Envelope bounds from Coulomb and oscillator tangents

(a) A particle in three dimensions has H = −∇² + V with V = r − 1/(2√(r² + 1)) (ħ²/2m = 1). E(n, ℓ) is the level with n radial nodes and angular momentum ℓ. Enclose E(0, 8), E(1, 0) and E(1, 2).
(b) As in (a), with V = 4r − 1/(2√(r² + 1)).
(c) As in (a), with V = 8r − 1/(2√(r² + 1)).

Bounds are rounded outwards (lower ones down, upper ones up). Percentage gaps come from the rounded numbers as printed.

(a) Here V′ = 1 + r/(2(r² + 1)^(3/2)), and
  (r²V′)′ = 2r + 3r²/(2(r² + 1)^(5/2)) ≥ 0
  (V′/r)′ = −1/r² − 3r/(2(r² + 1)^(5/2)) ≤ 0
So V is convex in −1/r and concave in r². It lies above each tangent A − Z/r, with levels A − Z²/(2n + 2ℓ + 2)², and below each tangent B + ω²r², with levels B + ω(4n + 2ℓ + 3).

E(0, 8). The best Coulomb contact solves r³V′ = 162, near r = 5.42. At r = 11/2, Z = r²V′ = 121/4 + 1331√5/6250 and A = V + rV′ = 11 − 4√5/3125, so E ≥ 11 − 4√5/3125 − (121/72 + 1331√5/112500)² > 8.08. For the oscillator r³V′ = 361/2 near 5.62. At r = 11/2, ω² = V′/(2r) = 1/11 + 2√5/3125 and B = V − rV′/2 = 11/4 − 371√5/6250, so E ≤ 11/4 − 371√5/6250 + 19√(1/11 + 2√5/3125) < 8.40.

E(1, 0). The best Coulomb contact solves r³V′ = 8, near r = 1.94. At r = 2, Z = r²V′ = 4 + 4√5/25 and A = V + rV′ = 4 − √5/50, so E ≥ 4 − √5/50 − (1 + √5/25)² > 2.76. For the oscillator r³V′ = 49/2 near 2.86. At r = 3, ω² = V′/(2r) = 1/6 + √10/400 and B = V − rV′/2 = 3/2 − 29√10/400, so E ≤ 3/2 − 29√10/400 + 7√(1/6 + √10/400) < 4.20.

E(1, 2). The best Coulomb contact solves r³V′ = 32, near r = 3.13. At r = 3, Z = r²V′ = 9 + 27√10/200 and A = V + rV′ = 6 − √10/200, so E ≥ 6 − √10/200 − (9/8 + 27√10/1600)² > 4.59. For the oscillator r³V′ = 121/2 near 3.89. At r = 4, ω² = V′/(2r) = 1/8 + √17/1156 and B = V − rV′/2 = 2 − 25√17/578, so E ≤ 2 − 25√17/578 + 11√(1/8 + √17/1156) < 5.77.

The bounds, and their gap as a share of the state's kinetic energy, are
level | lower | upper | numerical (uncertified) | kinetic energy (uncertified) | gap
E(0, 8) | 8.08 | 8.40 | 8.307 | 2.83 | 11%
E(1, 0) | 2.76 | 4.20 | 3.882 | 1.41 | 102%
E(1, 2) | 4.59 | 5.77 | 5.479 | 1.92 | 61%

(b) Here V′ = 4 + r/(2(r² + 1)^(3/2)), and
  (r²V′)′ = 8r + 3r²/(2(r² + 1)^(5/2)) ≥ 0
  (V′/r)′ = −4/r² − 3r/(2(r² + 1)^(5/2)) ≤ 0
So V is convex in −1/r and concave in r².

E(0, 8). The best Coulomb contact solves r³V′ = 162, near r = 3.42. At r = 7/2, Z = r²V′ = 49 + 343√53/5618 and A = V + rV′ = 28 − 4√53/2809, so E ≥ 28 − 4√53/2809 − (49/18 + 343√53/101124)² > 20.44. For the oscillator r³V′ = 361/2 near 3.55. At r = 7/2, ω² = V′/(2r) = 4/7 + 2√53/2809 and B = V − rV′/2 = 7 − 155√53/5618, so E ≤ 7 − 155√53/5618 + 19√(4/7 + 2√53/2809) < 21.23.

E(1, 0). The best Coulomb contact solves r³V′ = 8, near r = 1.24. At r = 4/3, Z = r²V′ = 8288/1125 and A = V + rV′ = 7919/750, so E ≥ 7919/750 − (2072/1125)² > 7.16. For the oscillator r³V′ = 49/2 near 1.81. At r = 2, ω² = V′/(2r) = 1 + √5/100 and B = V − rV′/2 = 4 − 7√5/50, so E ≤ 4 − 7√5/50 + 7√(1 + √5/100) < 10.77.

E(1, 2). The best Coulomb contact solves r³V′ = 32, near r = 1.99. At r = 2, Z = r²V′ = 16 + 4√5/25 and A = V + rV′ = 16 − √5/50, so E ≥ 16 − √5/50 − (2 + √5/50)² > 11.77. For the oscillator r³V′ = 121/2 near 2.46. At r = 5/2, ω² = V′/(2r) = 4/5 + 2√29/841 and B = V − rV′/2 = 5 − 83√29/1682, so E ≤ 5 − 83√29/1682 + 11√(4/5 + 2√29/841) < 14.66.

The bounds, and their gap as a share of the state's kinetic energy, are
level | lower | upper | numerical (uncertified) | kinetic energy (uncertified) | gap
E(0, 8) | 20.44 | 21.23 | 21.022 | 7.10 | 11%
E(1, 0) | 7.16 | 10.77 | 10.027 | 3.49 | 103%
E(1, 2) | 11.77 | 14.66 | 13.969 | 4.78 | 60%

(c) Here V′ = 8 + r/(2(r² + 1)^(3/2)), and
  (r²V′)′ = 16r + 3r²/(2(r² + 1)^(5/2)) ≥ 0
  (V′/r)′ = −8/r² − 3r/(2(r² + 1)^(5/2)) ≤ 0
So V is convex in −1/r and concave in r².

E(0, 8). The best Coulomb contact solves r³V′ = 162, near r = 2.72. At r = 8/3, Z = r²V′ = 512/9 + 256√73/5329 and A = V + rV′ = 128/3 − 27√73/10658, so E ≥ 128/3 − 27√73/10658 − (256/81 + 128√73/47961)² > 32.51. For the oscillator r³V′ = 361/2 near 2.82. At r = 11/4, ω² = V′/(2r) = 16/11 + 16√137/18769 and B = V − rV′/2 = 11 − 395√137/18769, so E ≤ 11 − 395√137/18769 + 19√(16/11 + 16√137/18769) < 33.75.

E(1, 0). The best Coulomb contact solves r³V′ = 8, near r = 0.993. At r = 1, Z = r²V′ = 8 + √2/8 and A = V + rV′ = 16 − √2/8, so E ≥ 16 − √2/8 − (2 + √2/32)² > 11.64. For the oscillator r³V′ = 49/2 near 1.44. At r = 3/2, ω² = V′/(2r) = 8/3 + 2√13/169 and B = V − rV′/2 = 6 − 35√13/338, so E ≤ 6 − 35√13/338 + 7√(8/3 + 2√13/169) < 17.15.

E(1, 2). The best Coulomb contact solves r³V′ = 32, near r = 1.58. At r = 3/2, Z = r²V′ = 18 + 27√13/338 and A = V + rV′ = 24 − 4√13/169, so E ≥ 24 − 4√13/169 − (9/4 + 27√13/2704)² > 18.68. For the oscillator r³V′ = 121/2 near 1.96. At r = 2, ω² = V′/(2r) = 2 + √5/100 and B = V − rV′/2 = 8 − 7√5/50, so E ≤ 8 − 7√5/50 + 11√(2 + √5/100) < 23.34.

The bounds, and their gap as a share of the state's kinetic energy, are
level | lower | upper | numerical (uncertified) | kinetic energy (uncertified) | gap
E(0, 8) | 32.51 | 33.75 | 33.420 | 11.2 | 11%
E(1, 0) | 11.64 | 17.15 | 16.042 | 5.50 | 100%
E(1, 2) | 18.68 | 23.34 | 22.265 | 7.56 | 62%